Handy–Bessis bounds for the potential 2.4x² on −1 < x < 2

A particle is held in −1 < x < 2 by hard walls, where ψ = 0. It has H = ½p² + V, with V = 2.4x² and ħ = m = 1. Bound the lowest level, E₀.

Bounds, including derived ones, are rounded outwards (lower ones down, upper ones up). Widths and widening factors come from the printed numbers.

The lowest state has no node, so μₜ = ∫xᵗψ dx are the moments of a positive measure. For a test function h, (H − E)h = R with
  R = −0.5h″ + (2.4x² − E)h.
At E = E₀, ∫Rψ dx = −σ₋h(−1) − σ₊h(2), where σ₋ = 0.5|ψ′| at x = −1 and σ₊ = 0.5|ψ′| at x = 2. Taking h = xᵗ gives
  2.4μₜ₊₂ − Eμₜ − 0.5t(t − 1)μₜ₋₂ + σ₋·(−1)ᵗ + σ₊·2ᵗ = 0
With μ₀ = 1, in terms of E, μ₁, μ₂ and μ₃,
  σ₊ = (5E + 5Eμ₁ − 12μ₂ − 12μ₃)/15
  σ₋ = (10E − 5Eμ₁ − 24μ₂ + 12μ₃)/15
  μ₄ = (5 − 10E − 5Eμ₁ + 24μ₂ + 5Eμ₂ + 12μ₃)/12
  μ₅ = (−10E + 15μ₁ − 15Eμ₁ + 24μ₂ + 36μ₃ + 5Eμ₃)/12

Their Hankel matrix must be positive, also when weighted by 2 + x − x². For instance,
  μ₂μ₄ − μ₃² = (5μ₂ − 10Eμ₂ − 5Eμ₁μ₂ + 24μ₂² + 5Eμ₂² + 12μ₂μ₃ − 12μ₃²)/12 ≥ 0
Where that fails, some h has R > 0 and is not negative at a wall, which the integral above forbids at E₀. At E = 0.4,
  h = −x² + x + 2.2
  h″ = −2
  R = −2.4x⁴ + 2.4x³ + 5.68x² − 0.4x + 0.12
R is positive for −1 < x < 2, with minimum 0.11 at x ≈ 0.0345. As h > 0 too, the local energy E + R/h exceeds E, and E₀ > 0.4 (Barta).
At E = 1.21,
  h = x⁸ + 1000x⁷ − 4000x⁶ + 13700x⁴ − 1700x³ − 27400x² + 5400x + 22470
  h″ = 56x⁶ + 42000x⁵ − 120000x⁴ + 164400x² − 10200x − 54800
  R = 2.4x¹⁰ + 2400x⁹ − 9601.21x⁸ − 1210x⁷ + 37692x⁶ − 25080x⁵ − 22337x⁴ + 15017x³ + 4882x² − 1434x + 211.3
R is positive for −1 < x < 2, with minimum 130 at x ≈ 0.107. Also h > 0, so E₀ > 1.21.
At E = 3,
  h = −x⁴ + 0.5x³ + 5x² − 1.4x − 4.5
  h″ = −12x² + 3x + 10
  R = −2.4x⁶ + 1.2x⁵ + 15x⁴ − 4.86x³ − 19.8x² + 2.7x + 8.5
R is positive for −1 < x < 2, with minimum 0.34 at x ≈ 0.998. Here h(−1) = 0.4 and h(2) = 0.7, and h changes sign at x ≈ −0.934 and 1.23. Kept only where h < 0, so that hR < 0, the test function is a trial state of energy below E, so E₀ < 3.
At E = 1.34,
  h = −x⁸ − 10x⁷ + 47x⁶ + 10x⁵ − 188x⁴ + 18x³ + 380x² − 72x − 291
  h″ = −56x⁶ − 420x⁵ + 1410x⁴ + 200x³ − 2256x² + 108x + 760
  R = −2.4x¹⁰ − 24x⁹ + 114.14x⁸ + 37.4x⁷ − 486.18x⁶ + 239.8x⁵ + 458.92x⁴ − 296.92x³ − 79.6x² + 42.48x + 9.94
R is positive for −1 < x < 2, with minimum 0.39 at x ≈ −0.261. Here h(−1) = 1 and h(2) = 13, and h changes sign at x ≈ 1.71 and just inside the wall, so E₀ < 1.34.
The table has the best bounds found as more moments are used, each with an exactly checked h. Diagonalization guides the search for E. The interval's width is relative to the first excitation energy, E₁ − E₀ ≈ 2.76.

moments up to | matrix size | E₀ | width | seconds
x² | 2 | ≥ −0.1 | — | 0.06
x⁴ | 3 | ≥ 0.4 | — | 0.04
x⁶ | 4 | [0.89, 2.4] | 0.55 | 0.05
x⁸ | 5 | [1.12, 1.54] | 0.15 | 0.04
x¹⁰ | 6 | [1.232, 1.321] | 0.032 | 0.05
x¹² | 7 | [1.270, 1.285] | 0.0054 | 0.05
x¹⁴ | 8 | [1.2768, 1.2784] | 5.8×10⁻⁴ | 0.06
x¹⁶ | 9 | [1.27751, 1.27766] | 5.4×10⁻⁵ | 0.07
x²⁰ | 11 | [1.27759429, 1.27759490] | 2.2×10⁻⁷ | 0.1

With moments up to x¹⁰: leaving out the matrix weighted by 2 + x − x² widens the interval to [0.99, 1.52], by a factor of 6.0.

Let E* be the lowest level for V = 1.2x². With test functions h,
  R = −0.5h″ + (1.2x² − E)h
  1.2μₜ₊₂ − Eμₜ − 0.5t(t − 1)μₜ₋₂ + σ₋·(−1)ᵗ + σ₊·2ᵗ = 0
  σ₊ = (5E + 5Eμ₁ − 6μ₂ − 6μ₃)/15
  σ₋ = (10E − 5Eμ₁ − 12μ₂ + 6μ₃)/15
  μ₄ = (5 − 10E − 5Eμ₁ + 12μ₂ + 5Eμ₂ + 6μ₃)/6
At E = 0.9,
  h = −x⁶ + x⁵ + 6x⁴ − 2x³ − 22x² + 8.2x + 24.3
  h″ = −30x⁴ + 20x³ + 72x² − 12x − 44
  R = −1.2x⁸ + 1.2x⁷ + 8.1x⁶ − 3.3x⁵ − 16.8x⁴ + 1.64x³ + 12.96x² − 1.38x + 0.13
R is positive for −1 < x < 2, with minimum 0.093 at x ≈ 0.0531. Also h > 0, so E* > 0.9.
At E = 1.2,
  h = x⁶ + 40x⁵ − 170x⁴ + 580x² − 180x − 550
  h″ = 30x⁴ + 800x³ − 2040x² + 1160
  R = 1.2x⁸ + 48x⁷ − 205.2x⁶ − 48x⁵ + 885x⁴ − 616x³ − 336x² + 216x + 80
R is positive for −1 < x < 2, with minimum 1.3 at x ≈ −0.387. Here h(−1) = 1 and h(2) = 34, and h changes sign at x ≈ 1.74 and just inside the wall, so E* < 1.2.
Moments up to x²⁰ put E* in [1.00392022, 1.00392030], and E* − E₀ in [−0.27367468, −0.27367399].